Which solvable potential comes closest to the Debye-screened Cornell potential for bottomonium?

In the continuum in three dimensions, H = −0.2∇² + V(r), in GeV and GeV⁻¹, for two quarks of mass 5, with V(r) = −0.5e^(−0.4r)/r + 0.5(1 − e^(−0.4r)). With n radial nodes, bound the levels (n = 0, ℓ = 0), (n = 1, ℓ = 0), (n = 0, ℓ = 2) and (n = 2, ℓ = 0) by pointwise comparison with solvable potentials. Errors, in brackets, are relative to the binding energy below V(∞) = 0.5.

Bounds are rounded outwards (lower ones down, upper ones up). Errors and the gap come from the printed numbers.

Let U be V plus the centrifugal term. If U − W ≥ c everywhere, min–max puts each level above c plus W's level, and U − W ≤ c puts it below. Each c is proved in interval arithmetic, for rounded parameters. Only some of the forms tried are listed. On each side the last is the best, leaving aside any that barely improves on a simpler one. Errors are measured from the middle of the node count's interval.

For n = 0, ℓ = 0, U = −0.5e^(−0.4r)/r + 0.5(1 − e^(−0.4r)), and a validated node count gives 0.02007 < E < 0.02008.
- The Coulomb form, W = 0.2[s(s − 1)/r² − b/r], has the level 0.2[−b²/(2n + 2s)²]. With s = 1 and b = 2.8: W = −0.56/r and U − W ≥ 0.3822, tightest at r ≈ 0.72. Adding 0.2[−(2.8/2)²] ≈ −0.3920 gives E ≥ −0.010 (6.3%).
- From below, the search found no gain from moving s away from 1 in the Coulomb form.
- Kratzer, with s = 1.2 and b = 3.72: W = 0.048/r² − 0.744/r and U − W ≤ 0.5707, tightest at r ≈ 0.44 and 6.8. Adding 0.2[−(3.72/2.4)²] ≈ −0.4805 gives E ≤ 0.091 (15%).
- The trigonometric Rosen–Morse form, W = 0.2[s(s − 1)α²/sin²(αr) − bα cot(αr)], has the level 0.2[−b²/(2n + 2s)² + α²(n + s)²] inside a wall at π/α. With α = 0.63, s = 1.01 and b = 2.61: W = 0.000801738/sin²(0.63r) − 0.32886 cot(0.63r) and U − W ≤ 0.28005, tightest at r ≈ 1.3. Adding 0.2[0.6363² − (2.61/2.02)²] ≈ −0.25292 gives E ≤ 0.0272 (1.5%).
The gap is 7.8%. This is how far the two best curves lie from U:
r | 0.2 | 0.47 | 0.93 | 1.6 | 2.5
probability inside r | 2% | 15% | 50% | 85% | 98%
Coulomb, below | 0.1485 | 0.0135 | 0.0047 | 0.0394 | 0.0843
trigonometric Rosen–Morse, above | 0.0040 | 0.0073 | 0.0024 | 0.0021 | 0.0397

For n = 1, ℓ = 0, U = −0.5e^(−0.4r)/r + 0.5(1 − e^(−0.4r)), and a validated node count gives 0.40107 < E < 0.40108.
- Coulomb, with s = 1 and b = 3.43: W = −0.686/r and U − W ≥ 0.49999, tightest at r ≈ 1.5 and ∞. Adding 0.2[−(3.43/4)²] ≈ −0.14706 gives E ≥ 0.3529 (49%).
- The Eckart form, W = 0.2[s(s − 1)α²/sinh²(αr) − bα coth(αr)], has the level 0.2[−b²/(2n + 2s)² − α²(n + s)²] if b > 2α(n + s)². With α = 0.063, s = 1 and b = 3.83: W = −0.048258 coth(0.063r) and U − W ≥ 0.54802, tightest at r ≈ 2.0 and ∞. Adding 0.2[−(3.83/4)² − 0.126²] ≈ −0.18654 gives E ≥ 0.3614 (40%).
- Coulomb, with s = 1 and b = 2.5: W = −0.5/r and U − W ≤ 0.54038, tightest at r ≈ 9.1. Adding 0.2[−(2.5/4)²] ≈ −0.07813 gives E ≤ 0.4623 (62%).
- Kratzer, with s = 1.34 and b = 4.15: W = 0.09112/r² − 0.83/r and U − W ≤ 0.5829, tightest at r ≈ 0.65 and 6.1. Adding 0.2[−(4.15/4.68)²] ≈ −0.15727 gives E ≤ 0.4257 (25%).
- Trigonometric Rosen–Morse, with α = 0.28, s = 1.09 and b = 3.15: W = 0.001538208/sin²(0.28r) − 0.1764 cot(0.28r) and U − W ≤ 0.45784, tightest at r ≈ 0.34 and 3.7. Adding 0.2[0.5852² − (3.15/4.18)²] ≈ −0.04509 gives E ≤ 0.4128 (12%).

For n = 0, ℓ = 2, U = −0.5e^(−0.4r)/r + 0.5(1 − e^(−0.4r)) + 1.2/r², and a validated node count gives 0.485893 < E < 0.485894.
- Eckart, with α = 0.18, s = 3 and b = 5.14: W = 0.03888/sinh²(0.18r) − 0.18504 coth(0.18r) and U − W ≥ 0.68501, tightest at r ≈ 3.6 and ∞. Adding 0.2[−(5.14/6)² − 0.54²] ≈ −0.20510 gives E ≥ 0.4799 (42%).
- The Pöschl–Teller form, W = 0.2[α²s(s − 1)/sinh²(αr) − α²b(b + 1) sech²(αr)], has the level 0.2[−α²(b − s − 2n)²] if b > s + 2n. With α = 0.3, s = 2.35 and b = 3.27: W = 0.057105/sinh²(0.3r) − 0.2513322 sech²(0.3r) and U − W ≥ 0.49957, tightest at r ≈ 5.3. Adding 0.2[−(0.3·0.92)²] ≈ −0.01524 gives E ≥ 0.4843 (11%).
- Pöschl–Teller, with α = 0.31, s = 3 and b = 3.84: W = 0.11532/sinh²(0.31r) − 0.357215232 sech²(0.31r) and U − W ≤ 0.5047, tightest at r ≈ 4.0 and 12. Adding 0.2[−(0.31·0.84)²] ≈ −0.01356 gives E ≤ 0.4912 (38%).
- Kratzer, with s = 3.22 and b = 5.02: W = 1.42968/r² − 1.004/r and U − W ≤ 0.61076, tightest at r ≈ 1.3 and 4.5. Adding 0.2[−(5.02/6.44)²] ≈ −0.12153 gives E ≤ 0.4893 (24%).
- Eckart, with α = 0.19, s = 3.65 and b = 7.58: W = 0.06983545/sinh²(0.19r) − 0.28804 coth(0.19r) and U − W ≤ 0.798646, tightest at r ≈ 2.6 and 6.2. Adding 0.2[−(7.58/7.3)² − 0.6935²] ≈ −0.311825 gives E ≤ 0.48683 (6.6%).

For n = 2, ℓ = 0, U = −0.5e^(−0.4r)/r + 0.5(1 − e^(−0.4r)), and a validated node count gives 0.492944 < E < 0.492945.
- The search found no useful lower bound of this kind.
- Eckart, with α = 0.15, s = 1.31 and b = 4.19: W = 0.00182745/sinh²(0.15r) − 0.1257 coth(0.15r) and U − W ≤ 0.628411, tightest at r ≈ 0.54 and 10. Adding 0.2[−(4.19/6.62)² − 0.4965²] ≈ −0.129423 gives E ≤ 0.49899 (86%).

By these comparisons, the step from (n = 1, ℓ = 0) up to (n = 0, ℓ = 2) is between 0.071 and 0.126, which proves their order.